The magnetization curve of a spin-½ Heisenberg strip with four sites and two squares per cell

Each cell n ∈ ℤ has spins aₙ, bₙ, cₙ and dₙ of length ½ (ħ = 1), and

H = H₀ − h Sᶻ_total, with H₀ = Σₙ [0.5 aₙ·bₙ + aₙ·cₙ + bₙ·dₙ + aₙ·aₙ₊₁ + bₙ·bₙ₊₁ + cₙ·dₙ].

Bound M, the ground state's Sᶻ per cell, for h ≥ 0.

Bounds on energies, M and h are rounded outwards (lower ones down, upper ones up). Widths come from the printed bounds.

Let e(h) be the ground-state energy per cell. At h = 0.75, the translates of

K = 0.56 a₁·b₁ − 0.06 a₂·b₂ + a₁·c₁ + b₁·d₁ + a₁·a₂ + b₁·b₂ + c₁·d₁ − 0.46 aᶻ₁ − 0.29 aᶻ₂ − 0.46 bᶻ₁ − 0.29 bᶻ₂ − 0.75 cᶻ₁ − 0.75 dᶻ₁

add up to H. The lowest sectors of K begin at −1.733 for total Sᶻ = −1 (15 states), −2.56801 for 0 (20), −2.56710 for 1 (15) and −1.702 for 2 (6). So e(0.75) ≥ −2.569.

Below, L ≤ e comes in the same way from clusters of up to eleven spins, with optimized weights. These are separate certificates, which are not printed, and L(0.75) = −2.282 improves on the bound from K. A matrix-product state with ⟨H₀⟩ ≤ ε and magnetization m (both rounded safely) gives e ≤ U = ε − hm, rounded up. Reversing all spins shows that M ≥ 0 for h > 0. A ground state at h is a trial state at h′, so (h′ − h)M ≤ U(h) − L(h′), and the best h′ on each side gives the last column. A cluster certificate proves M = 2 for h > 3.152.

h | ε | m | U | L | proved M
0 | −2.0941 | 0 | −2.0941 | −2.188 | within ±0.26
0.25 | −2.0941 | 0 | −2.0941 | −2.198 | 0 to 0.38
0.5 | −2.0315 | 0.1655 | −2.1142 | −2.225 | 0 to 0.53
0.75 | −1.9348 | 0.3202 | −2.1749 | −2.282 | 0 to 0.68
1 | −1.7965 | 0.4782 | −2.2747 | −2.376 | 0.10 to 0.88
1.25 | −1.5969 | 0.6549 | −2.4155 | −2.514 | 0.26 to 1.08
1.5 | −1.2965 | 0.873 | −2.606 | −2.713 | 0.46 to 1.28
1.75 | −0.9898 | 1.0625 | −2.8491 | −2.951 | 0.67 to 1.40
2 | −0.6806 | 1.2278 | −3.1362 | −3.245 | 0.84 to 1.51
2.25 | −0.3826 | 1.3681 | −3.4608 | −3.57 | 1.01 to 1.61
2.5 | −0.0614 | 1.5034 | −3.8199 | −3.896 | 1.15 to 1.72
2.75 | 0.3134 | 1.6461 | −4.2133 | −4.263 | 1.29 to 1.83
3 | 0.7695 | 1.8045 | −4.644 | −4.677 | 1.52 to 1.93
3.25 | 1.375 | 2 | −5.125 | −5.125 | 2

The trial states stay at m ≈ 0 from h = 0 to 0.25, but with U − L up to 0.1039 there, M is held only loosely. The trial state at h = 0 has, averaged over n, ⟨aₙ·bₙ⟩ = −0.301, ⟨aₙ·cₙ⟩ = −0.411, ⟨bₙ·dₙ⟩ = −0.411, ⟨aₙ·aₙ₊₁⟩ = −0.301, ⟨bₙ·bₙ₊₁⟩ = −0.301 and ⟨cₙ·dₙ⟩ = −0.519.

At h = 0.25, the rows 0 and 0.75 give (−2.188 + 2.0941)/0.25 ≤ M ≤ (−2.0941 + 2.282)/0.5. That interval depends on the cluster (a run of sites in the order a₁, b₁, c₁, d₁, a₂, …) as follows. The row a₁…b₂ beats the −2.569 of K on the same cluster, because K has simple weights in place of the optimal ones.

best of up to three clusters of each length, by the sum of both L | L(0) | L(0.75) | M(0.25) | width, as a part of saturation | time
a₁…b₂ | −2.537 | −2.568 | 0 to 0.95 | 48% | 0.06 s
a₁…c₂ | −2.503 | −2.558 | 0 to 0.93 | 47% | 0.1 s
a₁…d₂ | −2.48201 | −2.484 | 0 to 0.78 | 39% | 0.06 s
a₁…a₃ | −2.308 | −2.401 | 0 to 0.62 | 31% | 0.3 s
a₁…b₃ | −2.188 | −2.282 | 0 to 0.38 | 19% | 0.7 s

The rounded table can't prove an exactly flat plateau, but it limits how wide one can be. A state of magnetization M has ⟨H₀⟩ ≥ L + hM for every row of the first table. To be a ground state it must lie at or below every trial energy, which is possible only between the fields listed here for chosen values of M.

M | ⟨H₀⟩ ≥ | lowest h | highest h
0 | −2.188 | 0 | (−1.9348 + 2.188)/0.3202 ≤ 0.80
1 | −1.201 | (−1.201 + 1.5969)/(1 − 0.6549) ≥ 1.14 | (−0.3826 + 1.201)/(1.3681 − 1) ≤ 2.23